# Squares built from the electrons' equations of motion: the π electrons of 1,4-cyclohexadiene with its C6–H14 bond stretched to 1.50 Å

1,4-cyclohexadiene (C₆H₈, SMILES C1=CCC=CC1, with its heavy atoms numbered from the left), with its C6–H14 bond stretched from 1.10 to 1.50 Å. Bond lengths in Å: C1–C2, C4–C5 1.32. We keep 4 electrons in 4 atom-centred combinations of RHF/6-31G orbitals, and freeze the other 40. They are 1 = p(C1), 2 = p(C2), 3 = p(C4), 4 = p(C5). Only the Coulomb integrals (pp|qq) are kept, and the mean field of the others is included in h.

H = Σ h_pq E_pq + ½ Σ (pq|rs) (E_pq E_rs − δ_qr E_ps), where E_pq = a†_p↑ a_q↑ + a†_p↓ a_q↓. It is defined by these rounded integrals, in units of 10 millihartree, with h_pq = h_qp and (pq|rs) = (qp|rs) = (rs|pq). Any others are zero.
h11 = −106, h22 = −106, h33 = −106, h44 = −106, h12 = −17, h13 = −2, h14 = 1, h23 = 1, h24 = −2, h34 = −17
(11|11) = 61, (11|22) = 33, (11|33) = 18, (11|44) = 20, (22|22) = 61, (22|33) = 20, (22|44) = 18, (33|33) = 61, (33|44) = 33, (44|44) = 61

Proved bounds are rounded outwards, and the gaps between them come from the printed numbers. Means, estimates and other approximate numbers below are rounded one at a time, so a list of them can miss its exact total in the last digit, and one that shows as zero may just be small. The bounds and gains that are used to compare choices come from unrounded coefficients, so a proof with rounded ones can differ from them. Choices that are combined are tuned again together, so their gains do not simply add.

The aim is to bound the lowest energy E of 4 electrons from below, with one pair of squares for each spin orbital. Write a1 = a_1↑, s1↓ = 2 a†_1↓ a_1↓ − 1, z1 = E_11 − 1, T12 = E_12 + E_21 and |A|² = A†A. In these terms,
H = −282 − 4.5 z1 − 4.5 z2 − 4.5 z3 − 4.5 z4 − 17 T12 − 2 T13 + T14 + T23 − 2 T24 − 17 T34 + 30.5 z1² + 30.5 z2² + 30.5 z3² + 30.5 z4² + 33 z1 z2 + 18 z1 z3 + 20 z1 z4 + 20 z2 z3 + 18 z2 z4 + 33 z3 z4

## A trial state

For an upper bound use a Gutzwiller state ψ. Start from the determinant with these molecular orbitals, given as unnormalized combinations of orbitals 1 to 4:
two electrons in each of (1, 1, 0, 0) and (0, 0, 1, 1)
Expand it in occupations of the original orbitals, and multiply each term by g_p for every doubly occupied p, with g = (0.7, 0.7, 0.7, 0.7).
Summing exactly over its determinants gives, after rounding,
⟨z⟩ ≈ (0.00, 0.00, 0.00, 0.00), with the variances (0.33, 0.33, 0.33, 0.33)
⟨T12⟩ ≈ 1.88, ⟨T13⟩ ≈ 0.00, ⟨T14⟩ ≈ 0.00, ⟨T23⟩ ≈ 0.00, ⟨T24⟩ ≈ 0.00, ⟨T34⟩ ≈ 1.88
and E ≤ −327.47.

## The squares

The commutator [a_p, H] is a sum of hops h_pq a_q, plus a_p times the potential of the other electrons. Take an operator of that form, with adjustable coefficients:
B_p = (φ_p + Δ_p s_p↓) a_p + Σ f_pq a_q, with φ_p = v_p + Σ Λ_pq z_q, and both sums over q ≠ p.
If B_p were exactly [a_p, H − μN], and removing an electron from p and adding one to it each cost a sharp energy w, measured from the chemical potential μ, then w a_p + B_p and w a_p† − B_p† would both annihilate the ground state. Scaling w and B_p together only changes the weight of their squares, so our w needn't be that energy. So let G_p be (|w a_p + B_p|² + |w a_p† − B_p†|²)/4w, plus the same with the spins exchanged. Its terms with six fermion operators cancel, and expanding gives
G_p = w/2 + ½ Σ f_pq (1 − Λ_pq/2w) T_pq + Δ_p (2 z_p² − 1) + (1 + Δ_p/w) φ_p z_p + (Σ f_pq² + Δ_p² + φ_p²)/2w ≥ 0.
We allow an f_pq only where h_pq isn't zero. Then f_pq + f_qp ≈ 2 h_pq would pay for a whole hop, though it is usually best to pay for only part. Each Δ_p takes 2 Δ_p z_p² out of the repulsion, and the constant is least when w² ≈ Σ f_pq² + Δ_p² + v_p². Whatever hopping is left over can still be bounded by filling levels, and whatever repulsion is left over can be dropped, so long as it stays positive.

## Using only each orbital's own repulsion

Begin with every Λ = 0. For charges that add up to zero, the repulsion is at least about 13.0 Σ z², so equal Δ could be at most about 6.5. Tuning all the coefficients numerically, and keeping the best of five attempts after rounding, gives
w1 = 17.4, B1 = (6.4 s1↓) a1 − 16.1 a2 − 1.1 a3 + 0.1 a4
w2 = 17.4, B2 = (6.4 s2↓) a2 − 16.1 a1 + 0.1 a3 − 1.1 a4
w3 = 17.4, B3 = (6.4 s3↓) a3 − 1.1 a1 + 0.1 a2 − 16.1 a4
w4 = 17.4, B4 = (6.4 s4↓) a4 + 0.1 a1 − 1.1 a2 − 16.1 a3

Expanded and rounded, without the terms that round to zero, these give
G1 ≈ 11 − 8.1 T12 − 0.6 T13 + 0.1 T14 + 12.8 z1²
G2 ≈ 11 − 8.1 T12 + 0.1 T23 − 0.6 T24 + 12.8 z2²
G3 ≈ 11 − 0.6 T13 + 0.1 T23 − 8.1 T34 + 12.8 z3²
G4 ≈ 11 + 0.1 T14 − 0.6 T24 − 8.1 T34 + 12.8 z4²

What the unrounded G leave is
H − Σ G ≈ −325.8 − 4.5 z1 − 4.5 z2 − 4.5 z3 − 4.5 z4 − 0.9 T12 − 0.9 T13 + 0.9 T14 + 0.9 T23 − 0.9 T24 − 0.9 T34 + 17.7 z1² + 17.7 z2² + 17.7 z3² + 17.7 z4² + 33 z1 z2 + 18 z1 z3 + 20 z1 z4 + 20 z2 z3 + 18 z2 z4 + 33 z3 z4
Exact elimination shows that its quadratic part W(z), before rounding, is nonnegative for charges that add up to zero, so we can drop the square W(z − m), with the tuned centre m = (0, 0, 0, 0), which has the same sum as z. With the unrounded coefficients, that leaves a constant of at least −307.85 and a matrix of terms in the E_pq whose eigenvalues, rounded down, are −5.4, −5.4, −5.4 and −1.8. Filling the lowest gives E ≥ −307.85 − 2·5.4 − 2·5.4 = −329.45.

The lower bound is at most 1.98 below the upper bound. Evaluating each nonnegative part in ψ shows where that slack lies.

| part | slack |
| --- | --- |
| G1 | 0.04 |
| G2 | 0.04 |
| G3 | 0.04 |
| G4 | 0.04 |
| the dropped square W(z − m) | 1.58 |
| the one-electron part, above its minimum | 0.22 |
| rounding of the total and of the rows above | 0.02 |

## Adding the other orbitals' charges

The Δ are limited by the patterns of charges on which W nearly vanishes, and it is smallest on about (1.0, −1.0, 1.0, −1.0). These squares make each charge fluctuate, but say nothing about how different charges are correlated, so the bound acts as if they fluctuated together in the cheapest way. A term Λ_pq lets G_p limit the covariance of z_p and z_q, so it should help most where the covariance that the bound assumes is furthest from that in ψ. The table has every pair. The last column is the gain from allowing that pair's two Λ (computed, allowing several squares for each orbital, and not proved).

| pair | covariance that the bound assumes | in ψ | gain |
| --- | --- | --- | --- |
| 1–2 | −0.31 | −0.33 | 0.04 |
| 1–3 | 0.31 | 0.00 | 1.20 |
| 1–4 | −0.31 | 0.00 | 1.20 |
| 2–3 | −0.31 | 0.00 | 1.20 |
| 2–4 | 0.31 | 0.00 | 1.20 |
| 3–4 | −0.31 | −0.33 | 0.04 |

A pair can help with others though not alone, so we start from all those in the table, and leave out each in turn, smallest gain first, if 90% of their combined gain remains. With several squares still allowed, all the pairs in the table would together gain about 1.26, and 2–4 alone gives 1.20 of that. With nothing rounded and no margin left for rounding, the whole table would raise the bound from about −329.19 to −327.93 (computed, not proved). Tuning again as before, with just one G for each orbital, gives
w1 = 18.9, B1 = (7.4 s1↓) a1 − 17.4 a2 − 1.3 a3 + 0.3 a4
w2 = 16.5, B2 = (6.4 s2↓ − 1.4 z4) a2 − 15.1 a1 + 0.2 a3 − 1.2 a4
w3 = 18.9, B3 = (7.4 s3↓) a3 − 1.3 a1 + 0.3 a2 − 17.4 a4
w4 = 16.5, B4 = (6.4 s4↓ − 1.4 z2) a4 + 0.2 a1 − 1.2 a2 − 15.1 a3

Expanded and rounded, without the terms that round to zero, these give
G1 ≈ 11.6 − 8.7 T12 − 0.7 T13 + 0.2 T14 + 14.8 z1²
G2 ≈ 10 − 7.6 T12 + 0.1 T23 − 0.6 T24 + 12.8 z2² + 0.1 z4² − 1.9 z2 z4
G3 ≈ 11.6 − 0.7 T13 + 0.2 T23 − 8.7 T34 + 14.8 z3²
G4 ≈ 10 + 0.1 T14 − 0.6 T24 − 7.6 T34 + 0.1 z2² + 12.8 z4² − 1.9 z2 z4

What the unrounded G leave is
H − Σ G ≈ −325.2 − 4.5 z1 − 4.5 z2 − 4.5 z3 − 4.5 z4 − 0.8 T12 − 0.7 T13 + 0.8 T14 + 0.8 T23 − 0.7 T24 − 0.8 T34 + 15.7 z1² + 17.6 z2² + 15.7 z3² + 17.6 z4² + 33 z1 z2 + 18 z1 z3 + 20 z1 z4 + 20 z2 z3 + 21.9 z2 z4 + 33 z3 z4
Exact elimination shows that its quadratic part W(z), before rounding, is nonnegative for charges that add up to zero, so we can drop the square W(z − m), with the tuned centre m = (−0.09, 0.09, −0.09, 0.09), which has the same sum as z. With the unrounded coefficients, that leaves a constant of at least −308.61 and a matrix of terms in the E_pq whose eigenvalues, rounded down, are −4.93, −4.88, −4.88 and −1.93. Filling the lowest gives E ≥ −308.61 − 2·4.93 − 2·4.88 = −328.23.

The lower bound is at most 0.76 below the upper bound. Evaluating each nonnegative part in ψ shows where that slack lies.

| part | slack |
| --- | --- |
| G1 | 0.07 |
| G2 | 0.09 |
| G3 | 0.07 |
| G4 | 0.09 |
| the dropped square W(z − m) | 0.23 |
| the one-electron part, above its minimum | 0.21 |

## Result

So −328.23 ≤ E ≤ −327.47 is proved for this Hamiltonian. The window is 0.76 wide (about 7.6 millihartree). Diagonalizing in floating point gives E ≈ −327.57, which isn't part of the proof.

# The same method for H₈²⁺ as a straight chain with spacing 1.80 Å

H₈²⁺, as a straight chain with spacing 1.80 Å. We keep all 6 electrons, in 8 atom-centred combinations of RHF/cc-pVDZ orbitals. They are 1 = s(H1), 2 = s(H2), 3 = s(H3), 4 = s(H4), 5 = s(H5), 6 = s(H6), 7 = s(H7), 8 = s(H8). Only the Coulomb integrals (pp|qq) are kept, and the mean field of the others is included in h. Off-diagonal elements of h that are smaller than 20 millihartree are dropped.

H = Σ h_pq E_pq + ½ Σ (pq|rs) (E_pq E_rs − δ_qr E_ps), where E_pq = a†_p↑ a_q↑ + a†_p↓ a_q↓. It is defined by these rounded integrals, in units of 5 millihartree, with h_pq = h_qp and (pq|rs) = (qp|rs) = (rs|pq). Any others are zero.
h11 = −251, h22 = −301, h33 = −321, h44 = −329, h55 = −329, h66 = −321, h77 = −301, h88 = −251, h12 = −15, h23 = −16, h34 = −16, h45 = −16, h56 = −16, h67 = −16, h78 = −15
(11|11) = 136, (11|22) = 58, (11|33) = 29, (11|44) = 20, (11|55) = 15, (11|66) = 12, (11|77) = 10, (11|88) = 8, (22|22) = 133, (22|33) = 58, (22|44) = 29, (22|55) = 20, (22|66) = 15, (22|77) = 12, (22|88) = 10, (33|33) = 139, (33|44) = 57, (33|55) = 29, (33|66) = 20, (33|77) = 15, (33|88) = 12, (44|44) = 135, (44|55) = 58, (44|66) = 29, (44|77) = 20, (44|88) = 15, (55|55) = 135, (55|66) = 57, (55|77) = 29, (55|88) = 20, (66|66) = 139, (66|77) = 58, (66|88) = 29, (77|77) = 133, (77|88) = 58, (88|88) = 136

The aim is to bound the lowest energy E of 6 electrons from below, with one pair of squares for each spin orbital. Write a1 = a_1↑, s1↓ = 2 a†_1↓ a_1↓ − 1, z1 = E_11 − 1, T12 = E_12 + E_21 and |A|² = A†A. In these terms,
H = −1602 − 31 z1 − 32.5 z2 − 31.5 z3 − 33.5 z4 − 33.5 z5 − 31.5 z6 − 32.5 z7 − 31 z8 − 15 T12 − 16 T23 − 16 T34 − 16 T45 − 16 T56 − 16 T67 − 15 T78 + 68 z1² + 66.5 z2² + 69.5 z3² + 67.5 z4² + 67.5 z5² + 69.5 z6² + 66.5 z7² + 68 z8² + 58 z1 z2 + 29 z1 z3 + 20 z1 z4 + 15 z1 z5 + 12 z1 z6 + 10 z1 z7 + 8 z1 z8 + 58 z2 z3 + 29 z2 z4 + 20 z2 z5 + 15 z2 z6 + 12 z2 z7 + 10 z2 z8 + 57 z3 z4 + 29 z3 z5 + 20 z3 z6 + 15 z3 z7 + 12 z3 z8 + 58 z4 z5 + 29 z4 z6 + 20 z4 z7 + 15 z4 z8 + 57 z5 z6 + 29 z5 z7 + 20 z5 z8 + 58 z6 z7 + 29 z6 z8 + 58 z7 z8

## A trial state

For an upper bound use a Gutzwiller state ψ. Start from the determinant with these molecular orbitals, given as unnormalized combinations of orbitals 1 to 8:
two electrons in each of (−1, 0, 3, 10, 10, 3, 0, −1), (18, 20, 19, 1, −4, −1, 0, 1) and (1, 0, −1, −4, 1, 19, 20, 18)
Expand it in occupations of the original orbitals, and multiply each term by g_p for every doubly occupied p, with g = (0.25, 0.7, 0.3, 0.4, 0.4, 0.3, 0.7, 0.25).
Summing exactly over its determinants gives, after rounding,
⟨z⟩ ≈ (−0.41, −0.18, −0.33, −0.07, −0.07, −0.33, −0.18, −0.41), with the variances (0.26, 0.34, 0.26, 0.19, 0.19, 0.26, 0.34, 0.26)
⟨T12⟩ ≈ 1.18, ⟨T23⟩ ≈ 1.19, ⟨T34⟩ ≈ 0.46, ⟨T45⟩ ≈ 1.30, ⟨T56⟩ ≈ 0.46, ⟨T67⟩ ≈ 1.19, ⟨T78⟩ ≈ 1.18
and E ≤ −1471.54.

## Using only each orbital's own repulsion

Begin with every Λ = 0. For charges that add up to zero, the repulsion is at least about 28.88 Σ z², so equal Δ could be at most about 14.4. Tuning all the coefficients numerically, and keeping the best of five attempts after rounding, gives
w1 = 23.7, B1 = (15.6 + 18.2 s1↓) a1 − 14.1 a2
w2 = 26.7, B2 = (8.5 + 13.9 s2↓) a2 − 15.9 a1 − 15.7 a3
w3 = 27.8, B3 = (9.2 + 14.6 s3↓) a3 − 16.3 a2 − 16.3 a4
w4 = 26.6, B4 = (8 + 13.7 s4↓) a4 − 15.7 a3 − 16 a5
w5 = 26.6, B5 = (8 + 13.7 s5↓) a5 − 16 a4 − 15.7 a6
w6 = 27.8, B6 = (9.2 + 14.6 s6↓) a6 − 16.3 a5 − 16.3 a7
w7 = 26.7, B7 = (8.5 + 13.9 s7↓) a7 − 15.7 a6 − 15.9 a8
w8 = 23.7, B8 = (15.6 + 18.2 s8↓) a8 − 14.1 a7

Expanded and rounded, without the terms that round to zero, these give
G1 ≈ 10 + 27.6 z1 − 7.1 T12 + 36.4 z1²
G2 ≈ 13.8 + 12.9 z2 − 8 T12 − 7.9 T23 + 27.8 z2²
G3 ≈ 14.2 + 14 z3 − 8.2 T23 − 8.2 T34 + 29.2 z3²
G4 ≈ 13.8 + 12.1 z4 − 7.9 T34 − 8 T45 + 27.4 z4²
G5 ≈ 13.8 + 12.1 z5 − 8 T45 − 7.9 T56 + 27.4 z5²
G6 ≈ 14.2 + 14 z6 − 8.2 T56 − 8.2 T67 + 29.2 z6²
G7 ≈ 13.8 + 12.9 z7 − 7.9 T67 − 8 T78 + 27.8 z7²
G8 ≈ 10 + 27.6 z8 − 7.1 T78 + 36.4 z8²

What the unrounded G leave is
H − Σ G ≈ −1705.5 − 58.6 z1 − 45.4 z2 − 45.5 z3 − 45.6 z4 − 45.6 z5 − 45.5 z6 − 45.4 z7 − 58.6 z8 + 31.6 z1² + 38.7 z2² + 40.3 z3² + 40.1 z4² + 40.1 z5² + 40.3 z6² + 38.7 z7² + 31.6 z8² + 58 z1 z2 + 29 z1 z3 + 20 z1 z4 + 15 z1 z5 + 12 z1 z6 + 10 z1 z7 + 8 z1 z8 + 58 z2 z3 + 29 z2 z4 + 20 z2 z5 + 15 z2 z6 + 12 z2 z7 + 10 z2 z8 + 57 z3 z4 + 29 z3 z5 + 20 z3 z6 + 15 z3 z7 + 12 z3 z8 + 58 z4 z5 + 29 z4 z6 + 20 z4 z7 + 15 z4 z8 + 57 z5 z6 + 29 z5 z7 + 20 z5 z8 + 58 z6 z7 + 29 z6 z8 + 58 z7 z8
Exact elimination shows that its quadratic part W(z), before rounding, is nonnegative for charges that add up to zero, so we can drop the square W(z − m), with the tuned centre m = (−0.37, −0.21, −0.22, −0.2, −0.2, −0.22, −0.21, −0.37), which has the same sum as z. With the unrounded coefficients, that leaves a constant of at least −847.94 and a matrix of terms in the E_pq whose eigenvalues, rounded down, are −115.43, −115.43, −115.37, −115.37, −115.23, −115.23, −115.22 and −115.22. Filling the lowest gives E ≥ −847.94 − 2·115.43 − 2·115.43 − 2·115.37 = −1540.4.

The lower bound is at most 68.86 below the upper bound.

| part | slack |
| --- | --- |
| G1 | 5.89 |
| G2 | 2.95 |
| G3 | 6.93 |
| G4 | 4.36 |
| G5 | 4.36 |
| G6 | 6.93 |
| G7 | 2.95 |
| G8 | 5.89 |
| the dropped square W(z − m) | 28.03 |
| the one-electron part, above its minimum | 0.57 |

## Adding the other orbitals' charges

The Δ are limited by the patterns of charges on which W nearly vanishes, and it is smallest on about (−0.7, 1.0, −1.0, 1.0, −1.0, 1.0, −1.0, 0.7). The table has the ten pairs with the largest (pp|qq) + |h_pq|, and we try no others. The last column is the gain from allowing that pair's two Λ (computed, allowing several squares for each orbital, and not proved).

| pair | covariance that the bound assumes | in ψ | gain |
| --- | --- | --- | --- |
| 1–2 | −0.15 | −0.16 | 1.65 |
| 1–3 | 0.15 | −0.08 | 2.82 |
| 2–3 | −0.23 | −0.15 | 2.28 |
| 2–4 | 0.23 | −0.01 | 2.46 |
| 3–4 | −0.23 | −0.02 | 2.74 |
| 3–5 | 0.23 | −0.01 | 2.57 |
| 4–5 | −0.23 | −0.12 | 2.29 |
| 5–6 | −0.23 | −0.02 | 2.74 |
| 6–7 | −0.23 | −0.15 | 2.28 |
| 7–8 | −0.15 | −0.16 | 1.65 |

A pair can help with others though not alone, so we start from all those in the table, and leave out each in turn, smallest gain first, if 90% of their combined gain remains. With several squares still allowed, all the pairs in the table would together gain about 11.71, and 1–3, 2–3, 2–4, 3–4, 3–5, 5–6 and 6–7 alone give 10.61 of that. Tuning again as before, with just one G for each orbital, gives
w1 = 23.5, B1 = (14.9 + 18.8 s1↓ − 3.7 z3) a1 − 13 a2
w2 = 30.7, B2 = (11.7 + 18.7 s2↓ + 4.8 z3 + z4) a2 − 17 a1 − 15.9 a3
w3 = 39.7, B3 = (17.2 + 25.5 s3↓ + 2.3 z1 + 9.6 z2 + 3.8 z4 − 3.2 z5) a3 − 19.7 a2 − 20.3 a4
w4 = 29.7, B4 = (11.3 + 19 s4↓ + 0.7 z2 + 6.4 z3) a4 − 14.2 a3 − 16.3 a5
w5 = 28.7, B5 = (9.2 + 17.7 s5↓ − 2.4 z3 + 2 z6) a5 − 15.7 a4 − 15.3 a6
w6 = 44, B6 = (21.9 + 29.5 s6↓ + 13.8 z5 + 14.7 z7) a6 − 20.5 a5 − 20 a7
w7 = 31.7, B7 = (11.5 + 19.2 s7↓ + 3.6 z6) a7 − 16.3 a6 − 17.9 a8
w8 = 21.4, B8 = (14.3 + 17 s8↓) a8 − 12.1 a7

Expanded and rounded, without the terms that round to zero, these give
G1 ≈ 8.8 + 26.8 z1 − 2.3 z3 − 6.5 T12 + 37.6 z1² + 0.3 z3² − 6.7 z1 z3
G2 ≈ 13.4 + 18.8 z2 + 1.8 z3 + 0.4 z4 − 8.5 T12 − 7.3 T23 + 37.4 z2² + 0.4 z3² + 7.7 z2 z3 + 1.6 z2 z4 + 0.2 z3 z4
G3 ≈ 16.3 + z1 + 4.2 z2 + 28.2 z3 + 1.6 z4 − 1.4 z5 − 8.7 T23 − 9.7 T34 + 0.1 z1² + 1.2 z2² + 51 z3² + 0.2 z4² + 0.1 z5² + 0.6 z1 z2 + 3.8 z1 z3 + 0.2 z1 z4 − 0.2 z1 z5 + 15.8 z2 z3 + 0.9 z2 z4 − 0.8 z2 z5 + 6.2 z3 z4 − 5.3 z3 z5 − 0.3 z4 z5
G4 ≈ 11.9 + 0.3 z2 + 2.4 z3 + 18.5 z4 − 6.3 T34 − 8.2 T45 + 0.7 z3² + 38 z4² + 0.2 z2 z3 + 1.1 z2 z4 + 10.5 z3 z4
G5 ≈ 12 − 0.8 z3 + 14.9 z5 + 0.6 z6 − 7.9 T45 − 7.4 T56 + 0.1 z3² + 35.4 z5² + 0.1 z6² − 3.9 z3 z5 − 0.2 z3 z6 + 3.2 z5 z6
G6 ≈ 17.2 + 6.9 z5 + 36.6 z6 + 7.3 z7 − 8.6 T56 − 8.3 T67 + 2.2 z5² + 59 z6² + 2.5 z7² + 23.1 z5 z6 + 4.6 z5 z7 + 24.6 z6 z7
G7 ≈ 13.8 + 1.3 z6 + 18.5 z7 − 7.7 T67 − 9 T78 + 0.2 z6² + 38.4 z7² + 5.8 z6 z7
G8 ≈ 8.7 + 25.7 z8 − 6.1 T78 + 34 z8²

What the unrounded G leave is
H − Σ G ≈ −1704 − 58.8 z1 − 55.8 z2 − 60.9 z3 − 54.1 z4 − 53.9 z5 − 70 z6 − 58.3 z7 − 56.7 z8 + 30.3 z1² + 27.9 z2² + 17 z3² + 29.3 z4² + 29.8 z5² + 10.2 z6² + 25.6 z7² + 34 z8² + 57.4 z1 z2 + 31.9 z1 z3 + 19.8 z1 z4 + 15.2 z1 z5 + 12 z1 z6 + 10 z1 z7 + 8 z1 z8 + 34.4 z2 z3 + 25.3 z2 z4 + 20.8 z2 z5 + 15 z2 z6 + 12 z2 z7 + 10 z2 z8 + 40.1 z3 z4 + 38.1 z3 z5 + 20.2 z3 z6 + 15 z3 z7 + 12 z3 z8 + 58.3 z4 z5 + 29 z4 z6 + 20 z4 z7 + 15 z4 z8 + 30.7 z5 z6 + 24.4 z5 z7 + 20 z5 z8 + 27.7 z6 z7 + 29 z6 z8 + 58 z7 z8
Exact elimination shows that its quadratic part W(z), before rounding, is nonnegative for charges that add up to zero, so we can drop the square W(z − m), with the tuned centre m = (−0.42, −0.18, −0.09, −0.46, 0, −0.24, −0.32, −0.29), which has the same sum as z. With the unrounded coefficients, that leaves a constant of at least −839.9 and a matrix of terms in the E_pq whose eigenvalues, rounded down, are −115.21, −115.2, −115.12, −115.1, −115.06, −115.04, −115.02 and −115.01. Filling the lowest gives E ≥ −839.9 − 2·115.21 − 2·115.2 − 2·115.12 = −1530.96.

The lower bound is at most 59.42 below the upper bound.

| part | slack |
| --- | --- |
| G1 | 6.67 |
| G2 | 3.85 |
| G3 | 9.22 |
| G4 | 4.11 |
| G5 | 4.40 |
| G6 | 10.41 |
| G7 | 4.02 |
| G8 | 5.52 |
| the dropped square W(z − m) | 10.75 |
| the one-electron part, above its minimum | 0.47 |

## Result

So −1530.96 ≤ E ≤ −1471.54 is proved for this Hamiltonian. The window is 59.42 wide (about 297 millihartree). Diagonalizing in floating point gives E ≈ −1476.38, which isn't part of the proof.

# The same method for the π and unpaired electrons of triplet meta-xylylene with its C5–C6–C7–H14 dihedral at 120°

Triplet meta-xylylene (C₈H₈, SMILES [CH2]c1cccc([CH2])c1, with its heavy atoms numbered from the left), turned about its C6–C7 bond so that the dihedral C5–C6–C7–H14 is 120° (from 180°). Bond lengths in Å: C2–C3, C5–C6 1.43; C3–C4, C4–C5 1.38; C6–C8, C2–C8 1.41. We keep 8 electrons in 8 atom-centred combinations of ROHF/6-31G orbitals of the triplet, and freeze the other 48. They are 1 = p(C1), 2 = p(C2), 3 = p(C3), 4 = p(C4), 5 = p(C5), 6 = p(C6), 7 = p(C7), 8 = p(C8). Only the Coulomb integrals (pp|qq) are kept, and the mean field of the others is included in h. Off-diagonal elements of h that are smaller than 20 millihartree are dropped.

H = Σ h_pq E_pq + ½ Σ (pq|rs) (E_pq E_rs − δ_qr E_ps), where E_pq = a†_p↑ a_q↑ + a†_p↓ a_q↓. It is defined by these rounded integrals, in units of 5 millihartree, with h_pq = h_qp and (pq|rs) = (qp|rs) = (rs|pq). Any others are zero.
h11 = −320, h22 = −410, h33 = −384, h44 = −376, h55 = −385, h66 = −407, h77 = −325, h88 = −401, h12 = −28, h23 = −27, h28 = −28, h34 = −29, h45 = −29, h56 = −29, h67 = −15, h68 = −29
(11|11) = 116, (11|22) = 64, (11|33) = 40, (11|44) = 27, (11|55) = 24, (11|66) = 27, (11|77) = 22, (11|88) = 40, (22|22) = 130, (22|33) = 64, (22|44) = 41, (22|55) = 36, (22|66) = 41, (22|77) = 28, (22|88) = 65, (33|33) = 123, (33|44) = 65, (33|55) = 41, (33|66) = 36, (33|77) = 25, (33|88) = 41, (44|44) = 126, (44|55) = 65, (44|66) = 41, (44|77) = 28, (44|88) = 36, (55|55) = 123, (55|66) = 64, (55|77) = 42, (55|88) = 41, (66|66) = 129, (66|77) = 63, (66|88) = 65, (77|77) = 111, (77|88) = 42, (88|88) = 122

The aim is to bound the lowest energy E of 8 electrons from below, with one pair of squares for each spin orbital. Write a1 = a_1↑, s1↓ = 2 a†_1↓ a_1↓ − 1, z1 = E_11 − 1, T12 = E_12 + E_21 and |A|² = A†A. In these terms,
H = −1794 − 18 z1 − 6 z2 − 10.5 z3 − 10 z4 − 10.5 z5 − 5.5 z6 − 19.5 z7 − 10 z8 − 28 T12 − 27 T23 − 28 T28 − 29 T34 − 29 T45 − 29 T56 − 15 T67 − 29 T68 + 58 z1² + 65 z2² + 61.5 z3² + 63 z4² + 61.5 z5² + 64.5 z6² + 55.5 z7² + 61 z8² + 64 z1 z2 + 40 z1 z3 + 27 z1 z4 + 24 z1 z5 + 27 z1 z6 + 22 z1 z7 + 40 z1 z8 + 64 z2 z3 + 41 z2 z4 + 36 z2 z5 + 41 z2 z6 + 28 z2 z7 + 65 z2 z8 + 65 z3 z4 + 41 z3 z5 + 36 z3 z6 + 25 z3 z7 + 41 z3 z8 + 65 z4 z5 + 41 z4 z6 + 28 z4 z7 + 36 z4 z8 + 64 z5 z6 + 42 z5 z7 + 41 z5 z8 + 63 z6 z7 + 65 z6 z8 + 42 z7 z8

## A trial state

For an upper bound use a Gutzwiller state ψ. Start from the determinant with these molecular orbitals, given as unnormalized combinations of orbitals 1 to 8:
two electrons in each of (50, 50, 29, 1, −11, 1, −4, 31), (−6, 1, 38, 50, 34, 1, −4, −13) and (−5, 2, −13, 0, 32, 50, 37, 36)
one up electron in each of (3, 0, 13, 1, −16, −10, 50, −18) and (50, −9, −28, 2, 26, 1, 3, −30)
Expand it in occupations of the original orbitals, and multiply each term by g_p for every doubly occupied p, with g = (0.45, 0.8, 0.65, 0.7, 0.65, 0.7, 0.3, 0.65).
Summing exactly over its determinants gives, after rounding,
⟨z⟩ ≈ (0.05, −0.05, 0.02, −0.01, 0.01, −0.05, 0.01, 0.02), with the variances (0.19, 0.39, 0.35, 0.37, 0.35, 0.36, 0.06, 0.35)
⟨T12⟩ ≈ 1.10, ⟨T23⟩ ≈ 0.98, ⟨T28⟩ ≈ 1.06, ⟨T34⟩ ≈ 1.34, ⟨T45⟩ ≈ 1.21, ⟨T56⟩ ≈ 1.17, ⟨T67⟩ ≈ 0.53, ⟨T68⟩ ≈ 1.24
and E ≤ −1953.64.

## Using only each orbital's own repulsion

Begin with every Λ = 0. For charges that add up to zero, the repulsion is at least about 20.8 Σ z², so equal Δ could be at most about 10.4. Tuning all the coefficients numerically, and keeping the best of five attempts after rounding, gives
w1 = 22.3, B1 = (−2.3 + 17.9 s1↓) a1 − 13.2 a2
w2 = 37.3, B2 = (2.6 + 8.7 s2↓) a2 − 22.1 a1 − 19.7 a3 − 20.8 a8
w3 = 22.5, B3 = (0.2 + 11.3 s3↓) a3 − 11.9 a2 − 15.4 a4
w4 = 31.1, B4 = (0.4 + 10 s4↓) a4 − 21.3 a3 − 20.3 a5
w5 = 23.4, B5 = (0.3 + 10.8 s5↓) a5 − 15.3 a4 − 14 a6
w6 = 34.8, B6 = (3 + 10.2 s6↓) a6 − 20.9 a5 − 13.1 a7 − 22.3 a8
w7 = 15.5, B7 = (−2.7 + 14.4 s7↓) a7 − 5.8 a6
w8 = 21, B8 = (11.1 s8↓) a8 − 11.7 a2 − 13.4 a6

Expanded and rounded, without the terms that round to zero, these give
G1 ≈ 4.5 − 4.1 z1 − 6.6 T12 + 35.8 z1²
G2 ≈ 28.6 + 3.2 z2 − 11.1 T12 − 9.9 T23 − 10.4 T28 + 17.4 z2²
G3 ≈ 11.2 + 0.3 z3 − 6 T23 − 7.7 T34 + 22.6 z3²
G4 ≈ 21.1 + 0.5 z4 − 10.7 T34 − 10.2 T45 + 20 z4²
G5 ≈ 12.6 + 0.4 z5 − 7.7 T45 − 7 T56 + 21.6 z5²
G6 ≈ 24.7 + 3.9 z6 − 10.5 T56 − 6.6 T67 − 11.2 T68 + 20.4 z6²
G7 ≈ 1.4 − 5.2 z7 − 2.9 T67 + 28.8 z7²
G8 ≈ 9.9 − 5.9 T28 − 6.7 T68 + 22.2 z8²

What the unrounded G leave is
H − Σ G ≈ −1907.9 − 13.9 z1 − 9.2 z2 − 10.8 z3 − 10.5 z4 − 10.9 z5 − 9.4 z6 − 14.3 z7 − 10 z8 − 10.4 T12 − 11.2 T23 − 11.8 T28 − 10.7 T34 − 11.2 T45 − 11.6 T56 − 5.6 T67 − 11.2 T68 + 22.2 z1² + 47.6 z2² + 38.9 z3² + 43 z4² + 39.9 z5² + 44.1 z6² + 26.7 z7² + 38.8 z8² + 64 z1 z2 + 40 z1 z3 + 27 z1 z4 + 24 z1 z5 + 27 z1 z6 + 22 z1 z7 + 40 z1 z8 + 64 z2 z3 + 41 z2 z4 + 36 z2 z5 + 41 z2 z6 + 28 z2 z7 + 65 z2 z8 + 65 z3 z4 + 41 z3 z5 + 36 z3 z6 + 25 z3 z7 + 41 z3 z8 + 65 z4 z5 + 41 z4 z6 + 28 z4 z7 + 36 z4 z8 + 64 z5 z6 + 42 z5 z7 + 41 z5 z8 + 63 z6 z7 + 65 z6 z8 + 42 z7 z8
Exact elimination shows that its quadratic part W(z), before rounding, is nonnegative for charges that add up to zero, so we can drop the square W(z − m), with the tuned centre m = (0.06, −0.06, −0.01, −0.01, −0.01, −0.06, 0.09, 0), which has the same sum as z. With the unrounded coefficients, that leaves a constant of at least −1800.34 and a matrix of terms in the E_pq whose eigenvalues, rounded down, are −36.69, −27.64, −24.54, −14.78, −14.4, −1.67, 1.25 and 10.77. Filling the lowest gives E ≥ −1800.34 − 2·36.69 − 2·27.64 − 2·24.54 − 2·14.78 = −2007.64.

The lower bound is at most 54.00 below the upper bound.

| part | slack |
| --- | --- |
| G1 | 3.85 |
| G2 | 2.27 |
| G3 | 2.99 |
| G4 | 1.88 |
| G5 | 2.71 |
| G6 | 2.47 |
| G7 | 1.41 |
| G8 | 3.01 |
| the dropped square W(z − m) | 27.04 |
| the one-electron part, above its minimum | 6.37 |

## Adding the other orbitals' charges

The Δ are limited by the patterns of charges on which W nearly vanishes, and it is smallest on about (−0.8, 1.0, −0.5, 0.6, −0.4, 0.2, 0.4, −0.4). The table has the ten pairs with the largest (pp|qq) + |h_pq|, and we try no others. The last column is the gain from allowing that pair's two Λ (computed, allowing several squares for each orbital, and not proved).

| pair | covariance that the bound assumes | in ψ | gain |
| --- | --- | --- | --- |
| 1–2 | −0.16 | −0.12 | 0.45 |
| 2–3 | −0.30 | −0.10 | 2.06 |
| 2–8 | −0.28 | −0.11 | 1.86 |
| 3–4 | −0.29 | −0.16 | 2.78 |
| 4–5 | −0.30 | −0.13 | 3.00 |
| 5–6 | −0.30 | −0.13 | 2.26 |
| 5–7 | 0.03 | −0.01 | 0.06 |
| 6–7 | −0.06 | −0.03 | 0.05 |
| 6–8 | −0.28 | −0.14 | 1.91 |
| 7–8 | 0.02 | −0.01 | 0.05 |

A pair can help with others though not alone, so we start from all those in the table, and leave out each in turn, smallest gain first, if 90% of their combined gain remains. With several squares still allowed, all the pairs in the table would together gain about 12.88, and 1–2, 2–3, 2–8, 3–4, 4–5, 5–6 and 6–8 alone give 12.45 of that. Tuning again as before, with just one G for each orbital, gives
w1 = 21.2, B1 = (−2.3 + 17.1 s1↓ + 4.5 z2) a1 − 11.7 a2
w2 = 67.6, B2 = (4.5 + 19 s2↓ + 9.5 z1 + 3.8 z3 + 3.6 z8) a2 − 38.5 a1 − 33.8 a3 − 35.7 a8
w3 = 28.9, B3 = (0.8 + 16.6 s3↓ + 7.1 z2 + 8.4 z4) a3 − 13.1 a2 − 16.9 a4
w4 = 54, B4 = (0.9 + 18.9 s4↓ + 2.7 z3 + 5.8 z5) a4 − 35.8 a3 − 33.6 a5
w5 = 35.8, B5 = (1.3 + 19.6 s5↓ + 11 z4 + 9.9 z6) a5 − 19.8 a4 − 18.1 a6
w6 = 53.6, B6 = (4.9 + 14.7 s6↓ − 2.8 z8) a6 − 31.8 a5 − 21.3 a7 − 35.1 a8
w7 = 8.1, B7 = (−1.5 + 7.5 s7↓) a7 − 3.2 a6
w8 = 28.6, B8 = (1.7 + 17.8 s8↓ + 9.9 z2 + 12.1 z6) a8 − 13 a2 − 14.5 a6

Expanded and rounded, without the terms that round to zero, these give
G1 ≈ 3.7 − 4.2 z1 − 0.5 z2 − 5.2 T12 + 34.2 z1² + 0.5 z2² + 8.1 z1 z2
G2 ≈ 46.5 + 0.6 z1 + 5.8 z2 + 0.3 z3 + 0.2 z8 − 17.9 T12 − 16.4 T23 − 17.4 T28 + 0.7 z1² + 38 z2² + 0.1 z3² + 0.1 z8² + 12.2 z1 z2 + 0.5 z1 z3 + 0.5 z1 z8 + 4.9 z2 z3 + 4.6 z2 z8 + 0.2 z3 z8
G3 ≈ 10.5 + 0.2 z2 + 1.3 z3 + 0.2 z4 − 5.7 T23 − 7.2 T34 + 0.9 z2² + 33.2 z3² + 1.2 z4² + 11.2 z2 z3 + 2.1 z2 z4 + 13.2 z3 z4
G4 ≈ 33.7 + 1.2 z4 + 0.1 z5 − 17.5 T34 − 15.9 T45 + 0.1 z3² + 37.8 z4² + 0.3 z5² + 3.6 z3 z4 + 0.3 z3 z5 + 7.8 z4 z5
G5 ≈ 13.7 + 0.4 z4 + 2 z5 + 0.4 z6 − 8.4 T45 − 7.8 T56 + 1.7 z4² + 39.2 z5² + 1.4 z6² + 17 z4 z5 + 3 z4 z6 + 15.3 z5 z6
G6 ≈ 39.5 + 6.2 z6 − 0.3 z8 − 15.9 T56 − 10.7 T67 − 18 T68 + 29.4 z6² + 0.1 z8² − 3.6 z6 z8
G7 ≈ 0.8 − 2.9 z7 − 1.6 T67 + 15 z7²
G8 ≈ 8.7 + 0.6 z2 + 0.7 z6 + 2.8 z8 − 5.4 T28 − 5.7 T68 + 1.7 z2² + 2.6 z6² + 35.6 z8² + 4.2 z2 z6 + 16.1 z2 z8 + 19.6 z6 z8

What the unrounded G leave is
H − Σ G ≈ −1951.2 − 14.5 z1 − 12.1 z2 − 12.1 z3 − 11.8 z4 − 12.6 z5 − 12.8 z6 − 16.6 z7 − 12.7 z8 − 4.9 T12 − 4.8 T23 − 5.3 T28 − 4.3 T34 − 4.7 T45 − 5.3 T56 − 2.8 T67 − 5.3 T68 + 23.1 z1² + 23.9 z2² + 28.1 z3² + 22.3 z4² + 22 z5² + 31.2 z6² + 40.5 z7² + 25.2 z8² + 43.7 z1 z2 + 39.5 z1 z3 + 27 z1 z4 + 24 z1 z5 + 27 z1 z6 + 22 z1 z7 + 39.5 z1 z8 + 48 z2 z3 + 38.9 z2 z4 + 36 z2 z5 + 36.8 z2 z6 + 28 z2 z7 + 44.3 z2 z8 + 48.1 z3 z4 + 40.7 z3 z5 + 36 z3 z6 + 25 z3 z7 + 40.8 z3 z8 + 40.1 z4 z5 + 38 z4 z6 + 28 z4 z7 + 36 z4 z8 + 48.7 z5 z6 + 42 z5 z7 + 41 z5 z8 + 63 z6 z7 + 48.9 z6 z8 + 42 z7 z8
Exact elimination shows that its quadratic part W(z), before rounding, is nonnegative for charges that add up to zero, so we can drop the square W(z − m), with the tuned centre m = (0.07, −0.06, −0.01, −0.01, −0.01, −0.07, 0.1, −0.01), which has the same sum as z. With the unrounded coefficients, that leaves a constant of at least −1840.49 and a matrix of terms in the E_pq whose eigenvalues, rounded down, are −24.19, −20.31, −18.71, −14.45, −14.33, −8.8, −7.17 and −2.99. Filling the lowest gives E ≥ −1840.49 − 2·24.19 − 2·20.31 − 2·18.71 − 2·14.45 = −1995.81.

The lower bound is at most 42.17 below the upper bound.

| part | slack |
| --- | --- |
| G1 | 3.60 |
| G2 | 4.33 |
| G3 | 4.39 |
| G4 | 3.49 |
| G5 | 5.05 |
| G6 | 3.91 |
| G7 | 0.77 |
| G8 | 5.13 |
| the dropped square W(z − m) | 8.62 |
| the one-electron part, above its minimum | 2.88 |

## Result

So −1995.81 ≤ E ≤ −1953.64 is proved for this Hamiltonian. The window is 42.17 wide (about 211 millihartree). Diagonalizing in floating point gives E ≈ −1958.27, which isn't part of the proof.